Ground state of 16 particles with the Yukawa repulsion exp(−2r)/r in a 2D quartic trap

16 identical classical particles move in 2 dimensions, each with the energy U = ρ⁴/4 at distance ρ from the centre. Each of the 120 pairs adds v = exp(−2r)/r, with r the straight-line distance. Enclose the lowest energy E₀ over all configurations.

Bounds, including the cost of any other n, are rounded outwards (lower ones down, upper ones up). Gaps come from the printed bounds.

The tangent in r² at r = 1.48 gives v ≥ 0.10433 − 0.03165r² (rounded outwards). As Σ_pairs r² ≤ 16 Σρ², each particle is left with U − 0.5064ρ² ≥ −0.25645, and E₀ ≥ 8.4. A regular 16-gon at ρ = 1.24 has the distances 0.484, 0.949, 1.378, 1.754, 2.062, 2.291, 2.432, 2.48. Unrounded, they give v = 0.7854, 0.1579, 0.04614, 0.01710, 0.007846, 0.004465, 0.003171, 0.002828, with U = 0.59105, so E₀ ≤ 25.84.

The best of 600 numerical descents (one mirror line), with its particles grouped by ρ, and with distances and energies from the unrounded positions:
particles | ρ | azimuths φ (°) | nearest r | ΣU | Σv within
5 | 0.6 | 36 108 180 252 324 | 0.706 | 0.16307 | 2.16737
11 | 1.26 to 1.33 | 0 33 66 98 131 163 197 229 262 294 327 | 0.72 to 0.73 | 7.86325 | 4.10601
Pairs between rows add 5.24906. The total, verified and rounded up, gives E₀ ≤ 19.5488.

Let K(x, x′) = Σ_m K_m(ρ, ρ′) cos m(φ − φ′). If each K_m is a positive semidefinite form in a few functions of ρ, then Σ_ij K, with i = j included, is a sum of squares. Subtracting it and sharing the one-body terms among the pairs gives E₀ ≥ 120 min [v − 2K(x, x′) + W(x) + W(x′)] with W = [U − K(x, x)]/15. With functions adapted to the trial configuration above, a semidefinite program picks K at sampled positions, and the minimum is then bounded rigorously on small cells, and far out by the growth of U. Its dual, the relaxed optimum, is a pair distribution that no configuration need have. The table gives its (uncertified) particle count and mean ρ in zones cut midway between the rows above. Gaps are relative to 16a|v′(a)| = 13.0, with a = 0.716 the median nearest distance.
functions for m = 0, 1, … | relaxed optimum | lower bound | gap | seconds
3 2 1 1 | 4.86 at 0.67, 11.14 at 1.21 | 14.98 | 35% | 4.6
4 2 2 2 1 1 | 2.89 at 0.41, 13.11 at 1.2 | 17.05 | 19% | 5.6
5 4 3 3 2 2 1 1 1 | 4.59 at 0.58, 11.41 at 1.28 | 19.217 | 2.6% | 5.5
7 5 5 4 4 4 3 3 2 2 1 1 1 | 5 at 0.6, 11 at 1.3 | 19.5323 | 0.13% | 8.5
9 7 7 6 6 5 5 5 4 4 3 3 3 2 2 2 1 1 1 | 5 at 0.6, 11 at 1.3 | 19.5371 | 0.090% | 11

A harmonic costs nothing on a thin ring where its own sum vanishes. On the trial's largest row, the unrounded angles give Σ_ij cos m(φ − φ′) = 0.0001, 7×10⁻⁸, 0, 2×10⁻⁶, 0.02, 0.03, 2×10⁻⁷, 7×10⁻⁹, 3×10⁻⁶, 0.01, 120.74, 0.01, 1×10⁻⁶, 2×10⁻⁸ for m = 1 to 14. Most of the best kernel's gap of 0.0117 is lost in passing from sampled positions to whole cells.

The number n of particles with ρ < 0.9375 is 5 in the trial and 5 in the best kernel's relaxed optimum. Once n is fixed, pairs with two, one or no particles there can have separate minima. For n = 5 a new kernel gives 10 × 0.1612756 + 55 × 0.1629492 + 55 × 0.1629907 ≥ 19.5394. One more kernel is made for n = 0 to 4 together and one for n = 6 to 16 together (37 s in all), and each n takes the best bound from any kernel, the earlier ones included:
n | E, at least
0 to 2 | 19.9088
3 | 19.7804
4 | 19.6427
5 | 19.5394
6 | 19.6273
7 | 19.7271
8 to 16 | 19.8237
Every ground state thus has n = 5, and any other n costs at least 0.078 more. In all, 19.5394 ≤ E₀ ≤ 19.5488, a gap of 0.072% against the tangent's 86%.